Closed-form bounds for a benzenoid C₃₃H₁₉ radical of eight rings in the Hubbard model

The molecule is C₃₃H₁₉, with the SMILES [CH]1C2=CC3=CC=CC=C3C=C2C=C2C=CC3=CC=C4C(=CC5=CC=CC6=CC=CC4=C65)C3=C12. Its 33 carbons, numbered in that order, have one π orbital each, and the 40 bonds are 1–2–…–31, 32–33, 1–33, 2–11, 4–9, 13–33, 16–32, 19–30, 20–32, 22–31 and 26–31. The Hamiltonian is H = −t Σ hᵢⱼ + U Σ nᵢ↑nᵢ↓, where hᵢⱼ = Σσ (c†ᵢσ cⱼσ + h.c.) hops along a bond. Here t = 1 and U = 8, so energies are in units of t.

We bracket E₀, the lowest energy of this finite lattice model with 33 π electrons, from the bond graph and its spectrum. Working figures are rounded, while bounds come from interval arithmetic.

Bounds are rounded outwards (lower ones down, upper ones up), and working figures to the nearest. Gaps and percentages come from the printed bounds.

The graph is bipartite, with the 17 atoms 1, 3, 5, 7, 9, 11, 13, 15, 17, 19, 21, 23, 25, 27, 29, 31 and 32 on one sublattice and 16 on the other, so by Lieb's theorem the ground state has spin 1/2. Its adjacency matrix A has one zero eigenvalue, and the others are ±x, where y = x² solves y¹⁶ − 40y¹⁵ + 719y¹⁴ − … + 3290 = 0. So x = 2.592186, 2.450658, 2.279936, 2.003448, 1.772916, 1.736048, 1.502849, 1.475609, 1.286113, 1.216407, 1.071132, 1 (twice), 0.748874, 0.725889 and 0.317930. Dropping the repulsion gives E₀ ≥ −2Σx ≥ −46.360.

Langer and Mattis's bound splits H − 66 by spin, into two copies of Tσ + 2Σsᵢ(nᵢσ − ½), where Tσ is one spin's hopping and sᵢ = 2nᵢ,−σ − 1 = ±1 is conserved. With s the diagonal matrix of those signs, each is at least −½tr√(A² + 4 − 2(As + sA)). Changing sign on one sublattice reverses only the last term, so by concavity it can be dropped:
E₀ ≥ 66 − tr√(A² + 4) ≈ 66 − 2(3.2741 + 3.1632 + 3.0328 + 2.8309 + 2.6727 + 2.6484 + 2.5017 + 2.4854 + 2.3778 + 2.3409 + 2.2688 + 2×2.2361 + 2.1356 + 2.1277 + 2.0251) − 2 = −16.7146, and the certified bound is E₀ ≥ −16.715.

Counting closed walks avoids the eigenvalues. From tr A² = 80, Jensen's inequality gives E₀ ≥ 66 − 33√(80/33 + 4) ≥ −17.643. The graph has 40 bonds, 61 two-bond paths, 93 three-bond paths, 14 three-armed stars and eight 6-cycles, so tr A⁴ = 2×40 + 4×61 = 324 and tr A⁶ = 2×40 + 12×61 + 6×93 + 12×14 + 12×8 = 1634. The Gauss rule with these moments of y = x² has nodes at the roots of 2146y² − 14001y + 12872, 1.1073 and 5.4169, with weights 22.9158 and 10.0842. It can only overestimate √(y + 4), whose fourth derivative is negative, so E₀ ≥ −16.734, which recovers 98% of the 0.928 that Jensen lost.

For upper bounds, let the two spins fill the negative levels of −A with opposite staggered potentials ±Δ. At Δ = 3.7, with ω = √(x² + Δ²), each eigenvalue ±x contributes −x²/ω to the hopping energy and Δ/ω to the total staggered moment.

x | eigenvalues | ω | x²/ω | Δ/ω
2.592186 | 2 | 4.51768 | 1.48736 | 0.81900
2.450658 | 2 | 4.43799 | 1.35325 | 0.83371
2.279936 | 2 | 4.34605 | 1.19605 | 0.85135
2.003448 | 2 | 4.20759 | 0.95394 | 0.87936
1.772916 | 2 | 4.10283 | 0.76611 | 0.90182
1.736048 | 2 | 4.08704 | 0.73742 | 0.90530
1.502849 | 2 | 3.99356 | 0.56555 | 0.92649
1.475609 | 2 | 3.98339 | 0.54663 | 0.92886
1.286113 | 2 | 3.91715 | 0.42227 | 0.94456
1.216407 | 2 | 3.89482 | 0.37990 | 0.94998
1.071132 | 2 | 3.85192 | 0.29786 | 0.96056
1.000000 | 4 | 3.83275 | 0.26091 | 0.96536
0.748874 | 2 | 3.77502 | 0.14856 | 0.98013
0.725889 | 2 | 3.77053 | 0.13975 | 0.98129
0.317930 | 2 | 3.71363 | 0.02722 | 0.99633
0.000000 | 1 | 3.70000 | 0.00000 | 1.00000

The hopping energy is −19.08738, and the moment per atom is m = 0.926634. Each atom's double occupancy is (1 − mᵢ²)/4, and uneven moments only lower the total, so this spin-density wave's repulsion is at most 66(1 − m²) ≈ 9.32906, and E₀ ≤ −9.758. A self-consistent unrestricted determinant reaches −9.771, with |n↑ − n↓| = 0.94 (1, 3, 5, 6, 7, 8, 10, 12, 14, 15, 17, 18, 21, 23, 24, 25, 27, 28, 29) and 0.91 (2, 4, 9, 11, 13, 16, 19, 20, 22, 26, 30, 31, 32, 33) on the atoms in brackets.

A product of singlets puts the six-electron ground state on the hexagons {1, 2, 11, 12, 13, 33}, {4, 5, 6, 7, 8, 9}, {16, 17, 18, 19, 20, 32} and {22, 23, 24, 25, 26, 31} (at most −2.0481 each) and the two-electron one on 14–15, 27–28 and 29–30 (4 − √20 = −0.4721 each), and leaves one electron on each of atoms 3, 10 and 21. The other 13 bonds average to zero, so E₀ ≤ −9.608.

With the unrestricted determinant, −16.715 ≤ E₀ ≤ −9.771, a gap of 71% of that state's binding energy from separate atoms. Redoing the closed-form constructions at other U gives:

U | E₀ ≥ | ≤ spin-density wave | ≤ product of singlets | gap to the best of these
0.5 | −42.586 | −42.238 | −34.397 | 0.82%
1 | −39.240 | −38.119 | −31.089 | 2.9%
2 | −33.637 | −29.969 | −25.345 | 12%
4 | −25.626 | −18.294 | −17.160 | 40%
16 | −9.450 | −4.968 | −4.979 | 90%